Lehmann's bounds on two ¹Σg⁺ levels of LiHe₂⁵⁺ (line, R = 1 bohr)

Two electrons move in the continuum around fixed nuclei: He(1), Li and He(2) lie on a line in that order, with spacing R, where R = 1. In atomic units Ĥ = h₁ + h₂ + 1/r₁₂, with h = −∇²/2 − 2/r_He(1) − 3/r_Li − 2/r_He(2). Energies omit the nuclear repulsion, 2·6/1 + 4/2 = 14. The point group is D∞h, of whose rotations about the z axis only multiples of 45° are used to sort the states. In the sector ¹Σg⁺ (totally symmetric), the levels are E₀ ≤ E₁ ≤ …, with each multiplet counted once. Enclose the lowest few together.

Energy bounds are rounded outwards (lower ones and ρ down, upper ones up), and certified gaps are rounded up. The height above E₀ and its percentage come from the printed bounds.

The states of h below −1.2 are counted by the eigenvalues above 1 of its Birman–Schwinger kernel. Expanding that in 1950 Sturmians, with a bound on the rest, shows that eigenvalue number 31 is at most 0.971, so there are only 30: 6×σg + 4×σu + 4×πu + 2×πg + 2×δg + δu + φu. Gaussian orbitals |i⟩ approximate those, and 2×σu + 3×σg + 2×πu + πg + δg more allow for correlation. Bounds on their residuals prove h ≥ Σ eᵢ|i⟩⟨i| − 1.2(1 − P), where P projects on all 43. These are the main ones used below, with their radius about the centre of charge, their mean inverse distance from each kind of centre (which shows where they sit) and their e:

orbital | √⟨r²⟩ | ⟨1/r_He(1)⟩ | ⟨1/r_Li⟩ | e
1σg | 0.583 | 1.05 | 2.95 | −8.563
1σu | 1.09 | 1.46 | 1.10 | −5.751
2σg | 1.25 | 1.36 | 1.36 | −4.696
3σg | 1.7 | 0.72 | 0.79 | −3.012
4σg | 2.6 | 0.54 | 0.63 | −2.108
5σg | 3.2 | 0.42 | 0.42 | −1.620
6σg | 4.4 | 0.32 | 0.37 | −1.245

Without repulsion a configuration has its bare energy, the sum of its e. A state with an electron outside P is only known to lie above −8.563 − 1.2 = −9.763, a ceiling on every bound from these orbitals. Bazley's projection restores part of the repulsion: by Cauchy–Schwarz, 1/r₁₂ is at least the operator that is (Q r₁₂ Q)⁻¹ on a set Q of configurations and 0 elsewhere, so that replacement lowers every level.

Alone in Q, a configuration is lifted by 1/⟨r₁₂⟩, which is less than its true ⟨1/r₁₂⟩, while the others stay at their bare energies. The lowest few are:

sector | configuration | bare | ⟨r₁₂⟩ | bare + 1/⟨r₁₂⟩ | ⟨1/r₁₂⟩
¹Σg⁺ | (1σg)² | −8.563 − 8.563 = −17.126 | 0.7387 | −15.77 | 1.84
¹Σg⁺ | 1σg 2σg | −8.563 − 4.696 = −13.259 | 1.231 | −12.45 | 1.23
¹Σg⁺ | 1σg 3σg | −8.563 − 3.012 = −11.575 | 1.631 | −10.96 | 0.772
¹Σg⁺ | (1σu)² | −5.751 − 5.751 = −11.502 | 1.377 | −10.78 | 1.08
¹Σg⁺ | 1σg 4σg | −8.563 − 2.108 = −10.671 | 2.487 | −10.27 | 0.566
¹Σg⁺ | 1σg 5σg | −8.563 − 1.620 = −10.183 | 3.062 | −9.86 | 0.417
¹Σg⁺ | 1σg 6σg | −8.563 − 1.245 = −9.808 | 4.181 | −9.57 | 0.339

That projection supplies a ρ ≤ Eₙ. Take the lowest n Ritz functions ψ of K correlated Gaussians, with upper bounds λ and residuals r = (Ĥ − λ)ψ. If their matrix of (Ĥ − x)(Ĥ − ρ) has k negative eigenvalues, then at least k levels lie between x and ρ, so Eₙ₋ₖ > x. That is Lehmann's bound. Even with half its kinetic energy, h is certified to stay above −13.7. So with T the electrons' kinetic energy and any s > 0, Ĥ + c ≥ (T + s)/2 for c = 27.4 + s/2. Dividing the product by Ĥ + c gives a weighted bound, in which (ρ + c)μ takes the place of ‖r‖² when x is near λ, for a certified μ ≥ 2⟨r|(T + s)⁻¹|r⟩. For comparison, "one by one" estimates the gap from applying that to single functions from the top down, each taking as its ρ the better of the result for the level above and Bazley's bound on it.

¹Σg⁺ has 9·10/2 (σg⊗σg) + 6·7/2 (σu⊗σu) + 6·7/2 (πu⊗πu) + 3·4/2 (πg⊗πg) + 3·4/2 (δg⊗δg) + 1·2/2 (δu⊗δu) + 1·2/2 (φu⊗φu) = 101 configurations. With Q made from the lowest orbitals:

orbitals | size of Q | E₀ ≥ | E₁ ≥ | E₂ ≥
1 | 1 | −15.773 | −13.259 | −11.575
2 | 2 | −15.756 | −13.259 | −11.575
3 | 4 | −15.688 | −12.337 | −11.575
5 | 5 | −15.678 | −12.337 | −11.575
8 | 9 | −15.668 | −12.334 | −10.950
12 | 16 | −15.653 | −12.303 | −10.946
18 | 29 | −15.647 | −12.300 | −10.928
30 | 49 | −15.639 | −12.290 | −10.927
36 | 69 | −15.625 | −12.278 | −10.905
43 | 101 | −15.533 | −12.182 | −10.894

Take n = 2, ρ = −10.894, s = 5 and c = 29.9. In brackets is each Ritz value's gap to its weighted lower bound, with both rounded outwards:

K | λ₀ | λ₁ | seconds
8 | −15.357 (0.636) | −11.958 (3.439) | 0.6
16 | −15.408 (0.178) | −12.066 (1.164) | 1.3
32 | −15.422 (0.035) | −12.097 (0.209) | 2.5
64 | −15.4254 (0.0038) | −12.102 (0.024) | 6.8
128 | −15.42572 (0.00031) | −12.1034 (0.0021) | 21
256 | −15.425744 (0.000035) | −12.10351 (0.00025) | 80

At K = 256, the certified gaps compare with the estimates from the matrix's diagonal alone:

level | ‖r‖²/(ρ − λ) | unweighted gap | μ(ρ + c)/(ρ − λ) | weighted gap | one by one
E₀ | 0.523/4.531744 ≈ 0.12 | 0.12 | 8.21×10⁻⁶·19.006/4.531744 ≈ 3.4×10⁻⁵ | 0.000035 | 4.4×10⁻⁵
E₁ | 0.523/1.20951 ≈ 0.43 | 0.44 | 1.51×10⁻⁵·19.006/1.20951 ≈ 0.00024 | 0.00025 | 0.00024

level | leading configurations (uncertified) | best enclosure | height above E₀
E₀ | (1σg)² 97% | [−15.425779, −15.425744] | —
E₁ | 1σg 2σg 93% | [−12.10376, −12.10351] | [3.321984, 3.322269] (±0.0043%)